Squares of differential operators for a quartic dispersion

(a) On the line, with p = −i d/dx, let H = p⁴ + 4px²p − 3p² + 3x². Enclose E₀, the infimum of ⟨H⟩.
(b) As in (a), with H = p⁴ + 4px²p − 3p² + 4x².
(c) As in (a), with H = p⁴ + 4px²p − 3p² + 6x².

Bounds are rounded outwards (lower ones down, upper ones up). Gaps and percentages come from the rounded numbers as printed.

(a) H is real, so take ψ real. Products are reduced by parts: ∫fψψ′ = −½∫f′ψ², ∫fψ′ψ″ = −½∫f′ψ′² and ∫fψψ″ = ∫(½f″ψ² − fψ′²).

The squares
  ‖ψ″ + (5/3)ψ‖² = ⟨p⁴ − (10/3)p² + 25/9⟩
  4‖xψ′‖² = ⟨4px²p⟩
  (1/3)‖ψ′ + 3xψ‖² = ⟨(1/3)p² + 3x² − 1⟩
add up to ⟨H + 16/9⟩, so E₀ ≥ −16/9 > −1.78.

Mixing xψ′ into the squares does better:
  ‖ψ″ + 2xψ′ + (13/8)ψ‖² = ⟨p⁴ + 4px²p − (21/4)p² − 39/64⟩
  (9/4)‖ψ′ + (10/9)xψ‖² = ⟨(9/4)p² + (25/9)x² − 5/2⟩
  (2/9)‖xψ‖² = ⟨(2/9)x²⟩
These add up to ⟨H − 199/64⟩, so E₀ ≥ 199/64 > 3.10.

The state e^(−3x²/4) has ⟨p⁴⟩ = 27/16, ⟨px²p⟩ = 3/4, ⟨p²⟩ = 3/4 and ⟨x²⟩ = 1/3, so E₀ ≤ 27/16 + 3 − 9/4 + 1 = 55/16 < 3.44.

So 3.10 ≤ E₀ ≤ 3.44, a gap of 9.4% of the height above the least value of H's Weyl symbol (3.60). Numerically (uncertified) E₀ ≈ 3.353. On the same scale the lower bounds −1.78 and 3.10 miss it by 143% and 7.0%, and the upper by 2.4%.

(b) The squares
  ‖ψ″ + (13/8)ψ‖² = ⟨p⁴ − (13/4)p² + 169/64⟩
  4‖xψ′‖² = ⟨4px²p⟩
  (1/4)‖ψ′ + 4xψ‖² = ⟨(1/4)p² + 4x² − 1⟩
add up to ⟨H + 105/64⟩, so E₀ ≥ −105/64 > −1.641.

Mixing xψ′ into the squares does better:
  ‖ψ″ + 2xψ′ + (5/3)ψ‖² = ⟨p⁴ + 4px²p − (16/3)p² − 5/9⟩
  (7/3)‖ψ′ + (9/7)xψ‖² = ⟨(7/3)p² + (27/7)x² − 3⟩
  (1/7)‖xψ‖² = ⟨(1/7)x²⟩
These add up to ⟨H − 32/9⟩, so E₀ ≥ 32/9 > 3.555.

The state e^(−3x²/4) has ⟨p⁴⟩ = 27/16, ⟨px²p⟩ = 3/4, ⟨p²⟩ = 3/4 and ⟨x²⟩ = 1/3, so E₀ ≤ 27/16 + 3 − 9/4 + 4/3 = 181/48 < 3.771.

So 3.555 ≤ E₀ ≤ 3.771, a gap of 5.5% of the height above the least value of H's Weyl symbol (3.96). Numerically (uncertified) E₀ ≈ 3.7127. On the same scale the lower bounds −1.641 and 3.555 miss it by 135% and 4.0%, and the upper by 1.5%.

(c) The squares
  ‖ψ″ + (5/3)ψ‖² = ⟨p⁴ − (10/3)p² + 25/9⟩
  4‖xψ′‖² = ⟨4px²p⟩
  (1/3)‖ψ′ + 4xψ‖² = ⟨(1/3)p² + (16/3)x² − 4/3⟩
  (2/3)‖xψ‖² = ⟨(2/3)x²⟩
add up to ⟨H + 13/9⟩, so E₀ ≥ −13/9 > −1.445.

Mixing xψ′ into the squares does better:
  ‖ψ″ + 2xψ′ + (5/3)ψ‖² = ⟨p⁴ + 4px²p − (16/3)p² − 5/9⟩
  (7/3)‖ψ′ + (11/7)xψ‖² = ⟨(7/3)p² + (121/21)x² − 11/3⟩
  (5/21)‖xψ‖² = ⟨(5/21)x²⟩
These add up to ⟨H − 38/9⟩, so E₀ ≥ 38/9 > 4.222.

The state e^(−5x²/6) has ⟨p⁴⟩ = 25/12, ⟨px²p⟩ = 3/4, ⟨p²⟩ = 5/6 and ⟨x²⟩ = 3/10, so E₀ ≤ 25/12 + 3 − 5/2 + 9/5 = 263/60 < 4.384.

So 4.222 ≤ E₀ ≤ 4.384, a gap of 3.5% of the height above the least value of H's Weyl symbol (4.61). Numerically (uncertified) E₀ ≈ 4.3592. On the same scale the lower bounds −1.445 and 4.222 miss it by 126% and 3.0%, and the upper by 0.54%.